Blume–Emery–Griffiths model on the flattened diamond lattice, with J₁, J₂, J₃, K₁ and D

The infinite flattened diamond lattice has sites (0,0,0), (1,1,1), repeated with periods (0,0,4), (2,0,2) and (0,2,2), with metric R² = 7x² + 7y² + z². Each site has a spin S = 0 or ±1, and H = Σ J SᵢSⱼ + Σ K Sᵢ²Sⱼ² + Σ D Sᵢ², counting each pair once, with couplings labelled by symmetry class.

class | R² | example | pairs per site
1 | 15 | (0,0,0) to (1,1,1) | 2
2 | 16 | (0,0,0) to (0,0,4) | 1
3 | 23 | (0,0,0) to (−1,1,3) | 2

Bound the ground-state energy per site, E₀, for (J₁, J₂, J₃, K₁, D) = (12, 10, −13, 3, 4), (6, 6, 1, 1, 1) and (20, 12, −15, −3, 4).

With spatial averages Q = ⟨S²⟩, C = ⟨SᵢSⱼ⟩ and X = ⟨Sᵢ²Sⱼ²⟩, the energy per site is E = 2J₁C₁ + J₂C₂ + 2J₃C₃ + 2K₁X₁ + DQ. An inequality that holds in every state of a small cluster can be averaged over all the cluster's symmetry images. That makes it a linear constraint on these moments in any configuration, periodic or not. Below, a, b, c, … are the values on a cluster's sites, in order, and brackets give the classes of their pairs. Each step adds a constraint that the last optimum violates, and minimizes E again. The steps were picked from a wider search, with the final certificate known.

For (12, 10, −13, 3, 4), E = 4Q + 24C₁ + 10C₂ − 26C₃ + 6X₁. Term by term, E ≥ −60 at the moments (Q, C₁, C₂, C₃, X₁) = (0, −1, −1, 1, 0).
On the pair a (0,0,0), b (−1,1,3) [in class 3], the integer N = a−b has ⟨N⟩ = 0 and ⟨N²⟩ = 2Q − 2C₃, so N(N−1) ≥ 0 gives L₁ = Q − C₃ ≥ 0. It was −1 at the last optimum; now linear programming gives E ≥ −56 at (1, −1, −1, 1, 0).
On (0,0,0), (1,1,1) [in class 1], −a² − b² + a²b² ≥ −1 in all 3² states, so L₂ = 1 − 2Q + X₁ ≥ 0. It was −1; now E ≥ −50 at (1, −1, −1, 1, 1).
On the tetrahedron a (1,−1,−1), b (0,0,0), c (1,1,1), d (2,0,2), add these lines, whose means follow the arrows:
  3(b² + c²) + a² + d² → 8Q
  2(ab + bc + cd) → 6C₁
  −2ad → −2C₃
  −(a²b² + c²d²) − 2b²c² → −4X₁
Over 3⁴ states the least sum is 0, so L₃ = 4Q + 3C₁ − C₃ − 2X₁ ≥ 0. It was −2; now E ≥ −34 at (1, −1/3, −1, 1, 1).
On (0,0,0), (1,1,1), (0,0,4) [ab in class 1; ac in 2; bc in 3], b² + c² − ab + ac − 2bc ≥ 0 in all 3³ states, so L₄ = 2Q − C₁ + C₂ − 2C₃ ≥ 0. It was −2/3; now E ≥ −204/7 at (1/2, −4/7, −1, 2/7, 0).
On the sites of L₂, ab + a²b² ≥ 0 in all 3² states, so L₅ = C₁ + X₁ ≥ 0. It was −4/7; now E ≥ −29 at (3/4, −1/2, −1, 1/2, 1/2).
On the sites of L₄, a² + c² − ab + 2ac − bc ≥ 0 in all 3³ states, so L₆ = 2Q − C₁ + 2C₂ − C₃ ≥ 0. It was −1/2; now E ≥ −142/5 at (1, −2/5, −4/5, 4/5, 1).
On the sites of L₄, a² + b² − ab + ac − bc − a²b² ≥ 0 in all 3³ states, so L₇ = 2Q − C₁ + C₂ − C₃ − X₁ ≥ 0. It was −1/5; now E ≥ −198/7 at (6/7, −3/7, −5/7, 5/7, 5/7).
The certificate is E + 198/7 = (198/7)L₂ + (76/7)L₃ + (46/7)L₄ + (10/7)L₆ + (4/7)L₇, in which no term is negative. From above, a search of periodic cells suggests S = 0 where z ≡ 0, 7 mod 14; S = −1 for 2, 5, 8, 10, 11, 13; otherwise S = +1 (14-site cell). Per cell SᵢSⱼ sums to −12 over 28, −10 over 14 and 20 over 28 pairs, which matches the optimum, so E₀ = −198/7.
Relative to the ordering energy (a uniformly random configuration’s energy minus this one’s), 16/3 + 198/7 = 706/21, the gap went 94%, 82%, 65%, 17%, 2.5%, 2.1%, 0.34%, 0, and dropping one constraint reopens it to 31% (L₂), 65% (L₃), 3.9% (L₄), 2.1% (L₆) or 0.34% (L₇). For general couplings the multipliers are (6J₁ + 5J₂ − 10J₃ − 10K₁ − 6D)/7 on L₂, (8J₁ + 2J₂ − 4J₃ − 4K₁ − D)/14 on L₃, (8K₁ + 2D − 2J₁ − 4J₂ − 6J₃)/7 on L₄, (4J₁ + 8J₂ + 12J₃ + 12K₁ + 3D)/14 on L₆ and (3J₂ − 2J₁ − 6J₃ − 20K₁ − 5D)/7 on L₇. Varying J₂ alone, the proof holds for 26/3 ≤ J₂ ≤ 43/2. Above 43/2 the structure is beaten by S = −1 where x + y − z ≡ 0, 5 mod 8; otherwise S = +1 (4-site cell), with moments (1, −1/2, −1, 1/2, 1).

For (6, 6, 1, 1, 1), E = Q + 12C₁ + 6C₂ + 2C₃ + 2X₁. With L₁ to L₇, E ≥ −17 at (1, −1, −1, −1, 1).
On the sites of L₄, a² + b² + ab + ac + bc − a²b² ≥ 0 in all 3³ states, so L₈ = 2Q + C₁ + C₂ + C₃ − X₁ ≥ 0. It was −2; now E ≥ −116/13 at (10/13, −7/13, −11/13, 5/13, 7/13).
On the sites of L₄, a² + c² + ab + 2ac + bc ≥ 0 in all 3³ states, so L₉ = 2Q + C₁ + 2C₂ + C₃ ≥ 0. It was −4/13; now E ≥ −42/5 at (4/5, −3/5, −3/5, 1/5, 3/5).
The certificate is E + 42/5 = (42/5)L₂ + (23/10)L₃ + (4/5)L₅ + (13/5)L₈ + (17/10)L₉. Take S = 0 where z ≡ 0 mod 5; S = −1 for 1, 3; otherwise S = +1 (10-site cell). Per cell SᵢSⱼ sums to −12 over 20, −6 over 10 and 4 over 20 pairs, which matches the optimum, so E₀ = −42/5.
Relative to the ordering energy, 14/9 + 42/5 = 448/45, the gap went 86%, 5.3%, 0, and dropping one constraint reopens it to 21% (L₂), 46% (L₃), 6.0% (L₅), 26% (L₈) or 5.3% (L₉). For general couplings the multipliers are (6J₁ + 3J₂ − 2J₃ − 6K₁ − 4D)/5 on L₂, (4J₁ + 2J₂ − 8J₃ − 4K₁ − D)/10 on L₃, (2J₁ − 4J₂ + 6J₃ + 8K₁ + 2D)/5 on L₅, (4J₁ − 3J₂ + 12J₃ − 4K₁ − D)/5 on L₈ and (8J₂ + 4K₁ + D − 4J₁ − 12J₃)/10 on L₉. Varying D alone, the proof holds for −1 ≤ D ≤ 23/2. Below −1 the structure is beaten by S = −1 where x + y − z ≡ 0, 5 mod 8; otherwise S = +1 (4-site cell), with moments (1, −1/2, −1, 1/2, 1). Above 23/2 it is beaten by S = 0 everywhere, with moments (0, 0, 0, 0, 0).

For (20, 12, −15, −3, 4), E = 4Q + 40C₁ + 12C₂ − 30C₃ − 6X₁. With L₁ to L₉, E ≥ −148/3 at (1, −1/3, −1/3, 1, 1).
The certificate is E + 148/3 = 40L₂ + (52/3)L₃ + (2/3)L₄ + (34/3)L₇ + (28/3)(1 − Q). Take S = −1 where z ≡ 0 mod 3; otherwise S = +1 (6-site cell). Per cell SᵢSⱼ sums to −4 over 12, −2 over 6 and 12 over 12 pairs, which matches the optimum, so E₀ = −148/3.
Relative to the ordering energy, 148/3, dropping one constraint reopens the gap to 25% (L₂), 70% (L₃) or 4.6% (L₇). Dropping just L₄ costs nothing. The simpler choice of S = −1 where x + y − z ≡ 0, 5 mod 8; otherwise S = +1 (4-site cell) has moments (1, −1/2, −1, 1/2, 1), so the certificate's nonzero term is L₄ = 1/2, and it lies (2/3)·(1/2) = 1/3 above the lower bound.

The searches whose results were kept took 0.06 s, with candidate clusters and inequalities already listed.